A moment bootstrap for the ionic Hubbard model on the martini lattice at n = 5/4

Spin-½ electrons move on an infinite two-dimensional lattice with sites A, B, C and D in each cell. Each cell's bonds, with the far end's cell offset in brackets, are of two types:
  α (spokes): A–B, C–A(1,0), D–A(0,1)
  β (triangles): B–C, B–D, C–D
Each site has three bonds.

  H = −Σ_bonds t T_ij + Σ_sites [U d_i + ε n_i],

with T_ij = Σ_σ (c†_iσ c_jσ + h.c.), n_i = n_i↑ + n_i↓ and d_i = n_i↑ n_i↓. Here t = 1 and U = 4; ε = −3 on A; ε = 3 on B, C and D. There are n = 5/4 electrons per site, or 5 per cell, and e is the ground-state energy per site. Which families of operators raise the lower bound on e most?

Bounds on e are rounded outwards (lower ones down, upper ones up). Gaps and percentages come from the rounded bounds.

For any operators O_a, the matrix ⟨O_a† O_b⟩ is positive semidefinite. The expectation values (moments) of a ground state averaged over the symmetries of H obey this. So the least energy of all symmetric moments that do, and that have the given density, is a lower bound, which a sum of squares certifies. Sites are named by position, so B10 is site B of cell (1,0). The equations of motion
  [c↑(A11), H] = −[c↑(C01) + c↑(D10) + c↑(B11)] − 3 c↑(A11) + 4 n↓(A11) c↑(A11),
  [c↑(B00), H] = −[c↑(A00) + c↑(C00) + c↑(D00)] + 3 c↑(B00) + 4 n↓(B00) c↑(B00)
suggest which O to try.

Positive density matrices on single bonds, kept throughout, give e ≥ 0.5004. At that optimum the amplitudes g = ⟨c†_i↑ c_j↑⟩ around site A have Σg² = 3 × 0.201² ≈ 0.121, above Pauli's limit ⟨n↑⟩(1 − ⟨n↑⟩) = 0.9143 × 0.0857 ≈ 0.078. Operators are taken from windows: those of radius 0 to 3, counted in bonds, around the site B00 hold 1, 4, 8 and 16 sites. Taking as O every c_i and c†_i in the largest window gives 0.9458. That optimum has Σg² = 3 × 0.103² ≈ 0.032. The site is empty, spin up, spin down or doubly occupied with probabilities 0, 0.0455, 0.0455 and 0.909, for which Cauchy–Schwarz allows 0.0455(√0 + √0.909)² ≈ 0.041. Adding b_iσ = (2n_i,−σ − 1)c_iσ gives 1.1655. With windows of radius 0, 1, 2 and 3 this bound is 0.5004, 0.9802, 1.1510 and 1.1655.

Upper bounds come from trial states. Uncorrelated sites, filled at random so as to minimize just the on-site terms, have energy 1.75. A Hartree–Fock state (local spins up to 0.40, hardly any net spin) gives e ≤ 1.3583. Separate strips holding 17/18 of the bonds, in matrix-product states of bond dimension 120, give e ≤ 1.3189. A gap is the distance from a lower bound to 1.3189, relative to the energy 1.75 − 1.3189 = 0.4311 gained over the uncorrelated sites.

Each round now tries every remaining family and keeps the best. One-site operators fill the window of radius 3, and the others that of radius 2, which has 8 bonds. Here a pair i, j is a bond; a triple i, j, k is any three connected sites; l is two bonds from i; ñ_i = n_i − 1; S is the spin. Adjoints and all spin components are included. The 4-site ρ is the density matrix of the sites A00 B00 C00 D00. A ground state also has ⟨[H, O]⟩ = 0, which is tried for number-conserving O of low degree whose equation needs no new moments. Trials above a size limit were skipped. Each entry is the rise of the rounded lower bound, in percent of the distance 0.1534 from 1.1655 to the upper bound, and 0 stands for anything under 0.05.
family | new moments at first | round 1 | round 2 | round 3 | round 4 | round 5 | round 6
{n_i, n_i², S_i, c†_i c_j} | 212 | 19.9 | 1.2 | 0.2 | 0 | 0 | not tried
{c_i c_i, c_i c_j} | 67 | 10.9 | 0 | 0 | 0 | 0 | not tried
ñ_i c_j | 143 | 2.3 | 6.9 | 2.0 | 0.7 | not tried | not tried
S_i c_j | 168 | 49.3 | kept | kept | kept | kept | kept
c†_i c_j c_j | 143 | 5.9 | 3.0 | 2.2 | 0.5 | 0.5 | kept
S_i S_j | 25 | 5.8 | 0 | 0 | 0 | 0 | not tried
ñ_i ñ_j | 12 | 0 | 0 | 0 | 0 | 0 | not tried
{c†_i b_j, b†_i b_j} | 259 | 16.7 | 0.3 | 0 | 0 | 0 | not tried
S_i b_j | 168 | 30.4 | 8.7 | 5.1 | kept | kept | kept
c†_i c_j c_k | 905 | 16.3 | 10.5 | not tried | not tried | not tried | not tried
ñ_i c_l | 196 | 0.1 | 0.1 | 0.3 | 0.1 | not tried | not tried
S_i c_l | 231 | 4.0 | 5.6 | 2.7 | 2.1 | kept | kept
4-site ρ | 464 | 49.2 | 15.3 | kept | kept | kept | kept
⟨[H, O]⟩ = 0 | 0 | 0.3 | 0.1 | 1.0 | 0.1 | 0.1 | 0.2
Once S_i c_j is in, the gain from ñ_i c_j grows from 2.3% to 6.9%. Most of what 4-site ρ offered in round 1 is also supplied by S_i c_j. Most of what S_i b_j offered in round 1 is also supplied by S_i c_j.

In the ladder each row adds to those above it. The last columns are some uncertified means at one optimum. Sums and limits use their unrounded values.
added | moments | largest matrix | seconds for this solve alone | lower bound | gap | d_i on A | d_i on B, C and D | T_ij on α | T_ij on β | S_i·S_j on β | Σg² | its Cauchy–Schwarz limit
bonds only | 22 | 4 | <0.1 | 0.5004 | 190% | 0.831 | 0.179 | 0.803 | 1.696 | −0.482 | 0.121 | 0.077
c_i | 42 | 16 | <0.1 | 0.9458 | 87% | 0.909 | 0.059 | 0.410 | 0.957 | −0.662 | 0.032 | 0.041
b_i | 97 | 32 | <0.1 | 1.1655 | 36% | 0.890 | 0.105 | 0.438 | 0.835 | −0.529 | 0.036 | 0.049
S_i c_j | 265 | 48 | 0.1 | 1.2411 | 18% | 0.897 | 0.110 | 0.424 | 0.764 | −0.255 | 0.034 | 0.049
4-site ρ | 707 | 48 | 2 | 1.2645 | 13% | 0.893 | 0.114 | 0.440 | 0.739 | −0.166 | 0.036 | 0.051
S_i b_j | 938 | 64 | 2 | 1.2724 | 11% | 0.896 | 0.113 | 0.423 | 0.739 | −0.165 | 0.034 | 0.050
S_i c_l | 1335 | 82 | 4 | 1.2756 | 10% | 0.897 | 0.115 | 0.420 | 0.743 | −0.164 | 0.033 | 0.049
c†_i c_j c_j | 1595 | 98 | 6 | 1.2764 | 9.9% | 0.897 | 0.114 | 0.419 | 0.741 | −0.164 | 0.033 | 0.049
⟨[H, O]⟩ = 0 | 1595 | 98 | 5 | 1.2767 | 9.8% | 0.900 | 0.113 | 0.412 | 0.742 | −0.165 | 0.032 | 0.048

From the bound 1.2767 after round 6, leaving out c_i costs 0.0385; b_i costs 0.0163; 4-site ρ costs 0.0121; S_i c_j costs 0.0059; S_i b_j costs 0.0047; S_i c_l costs 0.0034; c†_i c_j c_j costs 0.0010; ⟨[H, O]⟩ = 0 costs 0.0003.

The gap 0.0422 of the best bound splits among the terms of H by the difference of their uncertified means:
term | coefficient per site | mean in the bound | in the best trial state | part of the gap
d_i on A | 1 | 0.8998 | 0.9290 | 0.0292
n_i on A | −0.75 | 1.8983 | 1.9283 | −0.0225
d_i on B, C and D | 3 | 0.1133 | 0.1008 | −0.0375
n_i on B, C and D | 2.25 | 1.0339 | 1.0239 | −0.0225
T_ij on α bonds | −0.75 | 0.4119 | 0.2972 | 0.0860
T_ij on β bonds | −0.75 | 0.7420 | 0.7295 | 0.0094
These approximate parts add up to 0.0421.

Result: 1.2767 ≤ e ≤ 1.3189, a gap of 9.8%. The best mean-field energy found, 1.3583, is too high by 0.0394 to 0.0816.